Shooting with a truncated series for a Coulomb-plus-quadratic potential in three dimensions

(a) A particle in three dimensions has H = −∇² + V with V = r²/10 − 6/r (ħ²/2m = 1). E₀ is its lowest energy. Enclose E₀ with a few terms of a Taylor series.
(b) E₀ is its lowest energy with angular momentum ℓ = 2. The rest is as in (a).

Bounds are rounded outwards (lower ones down, upper ones up). Gaps and percentages come from the rounded numbers as printed.

(a) The ground state has no node, so work among radial states. Here ∇²ψ = ψ″ + 2ψ′/r, with weight r².

Solve (H − E)Pφ = 0 by a series P = Σcₙrⁿ with c₀ = 1, and cut it off, leaving (H − E)Pφ = Rφ. If P > 0 and R ≥ 0, Barta's inequality gives E₀ ≥ E. If R ≤ 0 up to a first zero of P, then Pφ cut off there is a trial state, and E₀ ≤ E.

With E = −9 and φ = e^(−3r), n(n + 1)cₙ = (6n − 6)cₙ₋₁ + (1/10)cₙ₋₄. So c₁ = 0/2 = 0 and c₂ = 0/6 = 0. Stopping there,
  P = 1 > 0
  R = r²/10 ≥ 0
so E₀ ≥ −9.

With E = −89/10 and φ = e^(−5r/2), n(n + 1)cₙ = (5n − 6)cₙ₋₁ + (53/20)cₙ₋₂ + (1/10)cₙ₋₄. So c₁ = (−1)/2 = −1/2, c₂ = (−2 + 53/20)/6 = 13/120 and c₃ = (39/40 − 53/40)/12 = −7/240. Stopping there,
  P(3) = 1 − 3/2 + 39/40 − 63/80 < 0
  −R = 7r⁵/2400 − 13r⁴/1200 + 611r³/4800 + 17r²/800 = (7/2400)r³(r − 13/7)² + 1313r³/11200 + 17r²/800 ≥ 0 up to r = 3
so E₀ ≤ −89/10 = −8.9.

So −9.000 ≤ E₀ ≤ −8.900, a gap of 1.1% of the kinetic energy (9.07). Numerically (uncertified) E₀ ≈ −8.9669. On the same scale the lower bound misses it by 0.36%, and the upper by 0.74%.

(b) Writing ψ = r²Yf(r), with Y a spherical harmonic, makes f a radial function in 7 dimensions, with ∇²f = f″ + 6f′/r and weight r⁶.

With E = −2/3 and φ = e^(−3r/2), n(n + 5)cₙ = 3ncₙ₋₁ − (19/12)cₙ₋₂ + (1/10)cₙ₋₄. So c₁ = 3/6 = 1/2 and c₂ = (3 − 19/12)/14 = 17/168. Stopping there,
  P = 17r²/168 + r/2 + 1 > 0
  R = 17r⁴/1680 + r³/20 − 607r²/10080 + 5r/42 = r(r − 1)²(17r/1680 + 59/840) + 101r²/1440 + 41r/840 ≥ 0
so E₀ ≥ −2/3 > −0.67.

With E = −1/2 and φ = e^(−r), n(n + 5)cₙ = (2n − 2)cₙ₋₁ − (1/2)cₙ₋₂ + (1/10)cₙ₋₄. So c₁ = 0/6 = 0, c₂ = (−1/2)/14 = −1/28, c₃ = (−1/7)/24 = −1/168 and c₄ = (−1/28 + 1/56 + 1/10)/36 = 23/10080. Stopping there,
  P = 23r⁴/10080 − r³/168 − r²/28 + 1 = r(r − 5)²(23r/10080 + 17/1008) + (17/224)(r − 25/9)² + 7519/18144 > 0
  R = 23r⁶/100800 − r⁵/1680 − 19r⁴/4032 + 107r³/5040 = r³(r − 4)²(23r/100800 + 31/25200) + 149r⁴/100800 + 13r³/8400 ≥ 0
so E₀ ≥ −1/2 = −0.5.

With E = 1/5 and φ = e^(−3r/2), n(n + 5)cₙ = 3ncₙ₋₁ − (49/20)cₙ₋₂ + (1/10)cₙ₋₄. So c₁ = 3/6 = 1/2, c₂ = (3 − 49/20)/14 = 11/280 and c₃ = (99/280 − 49/40)/24 = −61/1680. Stopping there,
  P(6) = 1 + 3 + 99/70 − 549/70 < 0
  −R = 61r⁵/16800 − 11r⁴/2800 − 667r³/4800 + 2419r²/5600 = r²(r − 4)²(61r/16800 + 211/8400) + 131r³/33600 + 101r²/3360 ≥ 0 up to r = 6
so E₀ ≤ 1/5 = 0.2.

So −0.50 ≤ E₀ ≤ 0.20, a gap of 34% of the kinetic energy (2.04). Numerically (uncertified) E₀ ≈ −0.173. On the same scale the lower bounds −0.67 and −0.50 miss it by 24% and 16%, and the upper by 18%.